Bose–Bose mixture on the edge-centred triangular lattice at filling 1/2 + 1/2

Each site of the infinite edge-centred triangular lattice (a B site divides each bond of a triangular lattice of A sites) holds any number of bosons a and b, with n = n_a + n_b. An A site (1/4 of all) has 6 neighbours, and a B site has 2 neighbours.
H = −Σ_⟨ij⟩ K_ij + Σ u_i, with K_ij = a_i†a_j + b_i†b_j + h.c. and u = 3n_a(n_a − 1) + 3n_b(n_b − 1) + (3/2)n_a n_b.
Bound e, the lowest energy per site at mean density ⟨n_a⟩ = 1/2 and ⟨n_b⟩ = 1/2.

Bounds and percentage ranges are rounded outwards (lower ends down, upper ends up). Gaps and other percentages come from the printed numbers.

Anderson's bound writes H as a sum of overlapping cluster Hamiltonians h, each at least its lowest level. A chemical potential handles the density: replacing u by v = u + 0.5n shifts e by 0.5. Each h conserves N = Σ n, so small N can be diagonalized (levels at or near the minimum are rounded down, to certified floors). For the tail of large N, h is bounded by a sum of one-site floors, since ±K_ij ≤ n_i + n_j, and minimizing over the composition gives u ≥ (15/8)n² − 3n.
A bond, from A to B, has h = −K₁₂ + (1/6)v₁ + ½v₂. On |0, ab⟩, |b, a⟩, |a, b⟩, |ab, 0⟩ it is [5/4, −1, −1, 0; −1, 1/3, 0, −1; −1, 0, 1/3, −1; 0, −1, −1, 5/12]. For N = 0…5 the lowest levels, with their (N_a, N_b), are 0, −0.837 (1, 0), −1.4657 (1, 1), −1.451 (2, 1), −1.241 (2, 2), −0.299 (3, 2). For whole n the floor is 0.3125n² − (17/12)n ≥ n − 14/3 on A and 0.9375n² − 2.25n ≥ n − 2.75 on B, so h ≥ N − 89/12, which is at least −1.4167 from N = 6 on. So e ≥ −0.5 + 3/2 × (−1.4657) ≥ −2.699.

Trial states bound e from above. The best Gutzwiller product of one-site states that was found has probabilities P(0), P(1), … ≈ 0.148, 0.422, 0.326, 0.091, 0.012, 0.001, <0.001, … with |⟨a⟩| = 0.80 and |⟨b⟩| = 0.80 on A, and 0.317, 0.512, 0.158, 0.013, <0.001, … with |⟨a⟩| = 0.61 and |⟨b⟩| = 0.61 on B. From its unrounded amplitudes, on-site energy 0.904 and hopping −2.923 give e ≤ −2.019. Products of clusters of 2 and 1 sites, holding 1/6 of the bonds, give −2.030.

In the table, a cluster's bonds first have equal weights within a class, each with its share of its ends. Then each u, n_a, n_b and bond gets its own weight. The chemical potential is optimized for every entry. Sectors up to the listed N are certified one by one, on symmetric states, which hold the lowest level by Perron–Frobenius. Gaps from the reweighted bounds to −2.030 are relative to T = 2.92, the size of the hopping energy in the cluster product.
clusters | sites | N ≤ | states in the largest sector | e ≥ (equal) | e ≥ (reweighted) | gap | seconds
bonds | 2 | 18 | 100 | −2.695 | −2.695 | 23% | 0.9
pairs of adjacent bonds | 3, 3 | 10 | 225 | −2.471 | −2.449 | 14% | 2

Once averaged over the lattice's symmetries, a state has the same ⟨n⟩, ⟨u⟩ and ⟨K⟩ throughout each class, and reweighting exploits that. The optimum of the equally weighted pairs of adjacent bonds has these uncertified averages:
part | averages | its best share of the class's u or K
α: 1 A site of degree 2 | ⟨n⟩ = 1.39, ⟨u⟩ = 1.48 | 0.22
β: 2 B sites of degree 1 | ⟨n⟩ = 0.80, ⟨u⟩ = 0.29 | 0.11
2 bonds α–β | ⟨K⟩ = 2.01 | 0.15
γ: 1 B site of degree 2 | ⟨n⟩ = 0.88, ⟨u⟩ = 0.44 | 0.89
δ: 2 A sites of degree 1 | ⟨n⟩ = 1.56, ⟨u⟩ = 1.75 | 0.78
2 bonds γ–δ | ⟨K⟩ = 2.19 | 0.85
After reweighting, ⟨u⟩ = 1.74 on A sites, ⟨u⟩ = 0.37 on B sites and ⟨K⟩ = 2.11 on bonds. Leaving the weights of n, of u or of the bonds unoptimized gives −2.462, −2.458 or −2.454. With all weights free, also making equivalent sites agree on every P(n) up to n = 4 gives −2.448. Thus −2.448 ≤ e ≤ −2.030, and the Gutzwiller bound is too high by 0.37% to 15% of T.

With the hopping scaled by s, using reweighted pairs of adjacent bonds:
s | e ≥ | Gutzwiller e ≤
1/4 | −0.316 | −0.159
1/2 | −0.942 | −0.672
3/4 | −1.673 | −1.312
5/4 | −3.250 | −2.767
3/2 | −4.066 | −3.542
2 | −5.715 | −5.140
As e is concave in s, the true hopping energy at s = 1 is at least (−5.715 + 2.03)/1 = −3.685 and at most (−2.03 + 0.316)/0.75 < −2.285.